Ground-state phase diagram of the 3-state Potts model on the ruby lattice

The infinite ruby lattice has sites (−1,−1), (2,−1), (1,1), (3,1), (−1,2), (1,3), repeated with periods (5,0) and (0,5), with metric R² = x² + xy + y². Each site has one of 3 colours s, and H = Σ J δ(sᵢ, sⱼ), counting each pair once, with couplings labelled by symmetry class.

class | R² | example | pairs per site
1 | 3 | (2,−1) to (1,1) | 1
2 | 4 | (1,1) to (3,1) | 1
5 | 12 | (−1,−1) to (1,1) | 1/2

Bound the ground-state energy per site, E₀, for all real J₁, J₂ and J₅.

With spatial averages P = ⟨δ(sᵢ, sⱼ)⟩, the energy per site is E = J₁P₁ + J₂P₂ + (1/2)J₅P₅. An inequality that holds in every state of a small cluster can be averaged over all the cluster's symmetry images. That makes it a linear constraint on these moments in any configuration, periodic or not. Below, a, b, c, … are the values on a cluster's sites, in order, and brackets give the classes of their pairs.

On the 4-site cluster a (2,−1), b (1,1), c (−1,2), d (−2,1) [ab, bc, cd in class 1; da in 5], one of a = b, b = c, c = d, d ≠ a must fail. Their failure rates obey 3(1 − P₁) + (P₅) ≥ 1, or L₁ = 2 − 3P₁ + P₅ ≥ 0.
On the triangle a (1,1), b (3,1), c (−1,2) [ac in 1; ab in 2; bc in a further class 6, with R² = 13], weights 1, −1, 1 give ⟨Σ N²⟩ = 3 + 2P₁ − 2P₂ − 2P₆ ≥ 1, or 1 + P₁ − P₂ − P₆ ≥ 0. Here N is the total weight of the sites of one colour, and 3 integers with a given sum have the least Σ N² when as equal as possible. On (2,−1), (−2,1), (1,3) [ab in 5; ac in 6; bc in a further class 7, with R² = 19], weights 1, −1, 1 give ⟨Σ N²⟩ = 3 − 2P₅ + 2P₆ − 2P₇ ≥ 1, or 1 − P₅ + P₆ − P₇ ≥ 0. On a (2,−1), b (4,−1), c (1,1), d (3,1), e (−1,2), f (4,2), g (2,4) [ac, bd, ce, df in 1; ab, cd, fg in 2; ad, bc, dg in a further class 3, with R² = 7; ae, bf in a further class 4, with R² = 9; cf, cg, de in 6; af, be, bg, eg in 7; ag, ef in a further class 8′, with R² = 25], weights 2, −1, 1, 1, 1, 2, −1 give ⟨Σ N²⟩ = 13 + 8P₁ − 6P₂ + 4P₆ + 6P₇ ≥ 4+4+1, or 2 + 4P₁ − 3P₂ + 2P₆ + 3P₇ ≥ 0. Adding these three with weights 5, 3 and 1 cancels P₆ and P₇ and leaves L₂ = 10 + 9P₁ − 8P₂ − 3P₅ ≥ 0.

These, with the obvious P₁ ≥ 0, P₂ ≥ 0, 1 − P₂ ≥ 0, P₅ ≥ 0 and 1 − P₅ ≥ 0, enclose a polytope with 10 vertices. As E is linear, its least value at a vertex bounds E₀ from below.

vertex | k with Lₖ = 0 | P₁ | P₂ | P₅ | E
I | 1 | 1 | 1 | 1 | (2J₁ + 2J₂ + J₅)/2
II | – | 0 | 1 | 0 | J₂
III | – | 0 | 0 | 1 | J₅/2
IV | 1 | 2/3 | 1 | 0 | (2J₁ + 3J₂)/3
V | 1 | 1 | 0 | 1 | (2J₁ + J₅)/2
VI | 1 | 2/3 | 0 | 0 | 2J₁/3
VII | – | 0 | 0 | 0 | 0
VIII | 2 | 0 | 1 | 2/3 | (3J₂ + J₅)/3
IX | 2 | 1/9 | 1 | 1 | (2J₁ + 18J₂ + 9J₅)/18
X | 2 | 0 | 7/8 | 1 | (7J₂ + 4J₅)/8

Periodic structures realize these:
I: colour 1 everywhere.
II: colour 1 where x ≡ 1, 3 mod 5; otherwise colour 2 (6-site cell).
III: colour 1 at (−1,2), (1,3); colour 2 at (2,−1), (3,1); otherwise colour 3, with periods (5,0), (0,5) (6-site cell).
IV: colour 1 where y ≡ 1, 2, 3, 4 mod 10; otherwise colour 2 (12-site cell).
V: colour 1 where x − y ≡ 0 mod 3; colour 2 for 2; otherwise colour 3 (18-site cell).
VI: colour 1 at (1,−2), (−1,−1), (3,1), (−1,4), (3,6), (−1,7); colour 2 at (−1,−6), (3,−4), (2,−1), (1,1), (−1,2), (1,8); otherwise colour 3, with periods (5,0), (−5,15) (18-site cell).
VII: colour 1 at (4,−3), (1,−2), (−2,1), (1,1), (−3,4), (2,4); colour 2 at (4,−1), (8,1), (−1,2), (4,2), (1,3), (1,6); otherwise colour 3, with periods (5,5), (−5,10) (18-site cell).
VIII: colour 1 at (−6,−6), (−3,−6), (−1,−6), (7,−6), (1,−4), (3,−4), (−6,−3), (1,−2), (−6,−1), (7,−1), (−4,1), (−2,1), (1,1), (3,1), (−4,3), (1,3), (−6,7), (−1,7); colour 2 at (−1,−3), (4,−3), (−3,−1), (−1,−1), (2,−1), (4,−1), (6,1), (8,1), (−1,2), (6,3), (−3,4), (−1,4), (1,6), (3,6), (6,6), (8,6), (1,8), (6,8); otherwise colour 3, with periods (15,0), (0,15) (54-site cell).

No structure was found for IX or X, so the bounds do not meet everywhere. At J₁ = 2, J₂ = −1, J₅ = −1, for example, X and VIII give −11/8 ≤ E₀ ≤ −4/3, a gap of 1.5% of the range of the realized vertices' energies, −4/3 to 3/2. A realized vertex is a ground state wherever no adjacent vertex (in brackets) is lower, for example:
II: J₁ ≥ 0 (IV), J₂ ≤ 0 (VII), J₅ ≥ 0 (VIII).
III: J₁ ≥ 0 (V), J₅ ≤ 0 (VII), J₂ ≥ 0 (X).
IV: 2J₁ + 3J₅ ≥ 0 (I), J₁ ≤ 0 (II), J₂ ≤ 0 (VI).
V: J₂ ≥ 0 (I), J₁ ≤ 0 (III), 2J₁ + 3J₅ ≤ 0 (VI).
VI: J₂ ≥ 0 (IV), 2J₁ + 3J₅ ≥ 0 (V), J₁ ≤ 0 (VII).
VII: J₂ ≥ 0 (II), J₅ ≥ 0 (III), J₁ ≥ 0 (VI).
VIII: J₅ ≤ 0 (II), 2J₁ + 3J₅ ≥ 0 (IX), 4J₅ ≥ 3J₂ (X).

The last table starts from the box in which each moment has its own range, and admits the Lₖ by cluster size. It counts the region's vertices and those that a structure realizes. The searches whose results were kept took 0.1 s.

inequalities | vertices | realized | relative volume
none | 8 | 5 | 1.20
up to 4 sites | 8 | 7 | 1.001
up to 7 sites | 10 | 8 | 1.000